¹⁰⁴Sn in the d5/2–g7/2–s1/2–d3/2–h11/2 shell model with a contact force

¹⁰⁴Sn is modelled as four neutrons outside an inert ¹⁰⁰Sn core, in the finite basis of the orbits 1d5/2, 0g7/2, 2s1/2, 1d3/2 and 0h11/2 at ε = 0, 0.2, 2.4, 2.6 and 3 MeV. They interact only through the contact force −C b³ δ(r₁ − r₂), for oscillator orbitals of length b, with C = 50 MeV. Bound the ground-state energy E, the lowest of 2,894 levels.

Bounds are rounded outwards (lower ones down, upper ones up). Gaps come from the printed numbers, and each set of other percentages is rounded to sum to 100%, counting any unlisted rest.

Some diagonal elements of the interaction V, in MeV:
d5/2–d5/2, J = 0, 2, 4: −1.75, −0.40, −0.17
d5/2–g7/2, J = 1…6: 0, −0.06, 0, −0.14, 0, −0.37
d5/2–s1/2, J = 2, 3: −0.45, 0
g7/2–g7/2, J = 0, 2, 4, 6: −1.91, −0.46, −0.22, −0.11
g7/2–s1/2, J = 3, 4: 0, −0.20
s1/2–s1/2, J = 0: −1.60
Between J = 0 pairs in d5/2, g7/2, s1/2, d3/2, h11/2, V ≈ [−1.75, −0.91, −0.65, −1.43, −1.05; −0.91, −1.91, −0.46, −0.74, −2.02; −0.65, −0.46, −1.60, −0.53, −0.53; −1.43, −0.74, −0.53, −1.17, −0.86; −1.05, −2.02, −0.53, −0.86, −2.37].

Average over all determinants of (d5/2)⁴. Pair counts times means of the unrounded V are 6·(−0.3497) for d5/2–d5/2. With Σε = 0, this centroid gives E ≤ −2.09.

H is the sum over 6 pairs of V + (ε₁ + ε₂)/3, whose lowest eigenvalues are at least −4.822 (J = 0⁺), −1.226 (J = 2⁺), −1.191 (J = 0⁺) and −0.554 (J = 4⁺). So E ≥ 6·(−4.822) ≥ −28.94. By Yang's bound one pair state holds at most 4·30/(2·32) = 15/8 pairs, so filling the multiplets gives E ≥ (15/8)·(−4.822) + (33/8)·(−1.226) ≥ −14.10.

Minimizing ⟨H⟩ over two-body density matrices that obey necessary conditions gives a lower bound. Coupled to good angular momentum, the matrix has 160 entries. D, Q and G require ⟨O†O⟩ ≥ 0 for O = aa, a†a† and a†a, and T1 and T2 require ⟨O†O + OO†⟩ ≥ 0 for a†a†a† and a†a†a, in blocks labelled by the rank and parity of O. Where a row's optimum clearly violates a block not yet imposed, one is named.
conditions | blocks, largest size | E ≥ | gap | violated eigenvalue | time
D | 17, 9 | −28.928 | 404% | G(1⁺): −0.37 | 50 ms
DQ | 34, 9 | −28.928 | 404% | G(1⁺): −0.37 | 0.1 s
DG | 37, 14 | −7.461 | 0.77% | T2(5/2⁺): −0.0090 | 0.2 s
DQG | 54, 14 | −7.461 | 0.77% | T2(5/2⁺): −0.0090 | 0.2 s
+T1 | 81, 37 | −7.461 | 0.77% | T2(5/2⁺): −0.0090 | 1 s
+T2 | 112, 118 | −7.426 | 0.11% | – | 21 s
From above, Hartree–Fock (0.2 s) gives −2.622, seniority 0 (14 states, 20 ms) gives −7.418 and diagonalization in the better parity sector (1,504 states, 50 ms) gives −7.420. So −7.426 ≤ E ≤ −7.420 MeV, with the lower bound from the +T2 row, whose own certificate isn't printed. Gaps to that upper bound are shares of 5.330 MeV, the trial state's gain below the centroid.

In the trial state, the DQG certificate's squares make up its gap of 0.041 MeV (D 86%, G 14%). Of its 20 G blocks, these matter most. Listed, from unrounded values, are the lowest eigenvalue at the DQ optimum, the MeV lost if the block is dropped, its squares' value in the trial state, and the main transitions in its leading square.
block | eigenvalue | loss | value | transitions
(1⁺) | −0.37 | 1.1 | <0.001 | 61% h11/2→h11/2, 23% d5/2→d5/2, 4% d3/2→d5/2
(3⁺) | −0.37 | 0.42 | <0.001 | 52% h11/2→h11/2, 24% d5/2→d5/2, 7% s1/2→d5/2
(5⁺) | −0.37 | 0.12 | <0.001 | 68% h11/2→h11/2, 12% d5/2→d5/2, 8% g7/2→d5/2

The orbits' occupations (uncertified), and the number of pairs in the fullest J = 0 state, with I the total spin:
optimum | d5/2 | g7/2 | s1/2 | d3/2 | h11/2 | pairs | ⟨I²⟩
DQ | 1.12 | 1.37 | 0.18 | 0.40 | 0.91 | 6.00 | −131.6
DQG | 1.67 | 1.66 | 0.09 | 0.21 | 0.38 | 1.79 | 0.0
+T1 | 1.67 | 1.66 | 0.09 | 0.21 | 0.38 | 1.79 | 0.0
+T2 | 1.65 | 1.67 | 0.09 | 0.21 | 0.38 | 1.79 | 0.02
Hartree–Fock | 3.98 | <0.001 | 0.01 | 0.01 | 0 | 0.66 | 5.1
seniority 0 | 1.65 | 1.67 | 0.09 | 0.21 | 0.39 | 1.79 | 0
diagonalization | 1.65 | 1.67 | 0.09 | 0.21 | 0.38 | 1.79 | 0

With ⟨H⟩ ≤ −7.41 (just above the upper bound) added, the last rung proves that the lowest state has, on average, 1.47 to 1.84 nucleons in d5/2, 1.49 to 1.85 in g7/2, 0.05 to 0.13 in s1/2, 0.15 to 0.27 in d3/2 and 0.31 to 0.47 in h11/2. So d5/2 holds at least 2.16 fewer than the 4 of simple filling.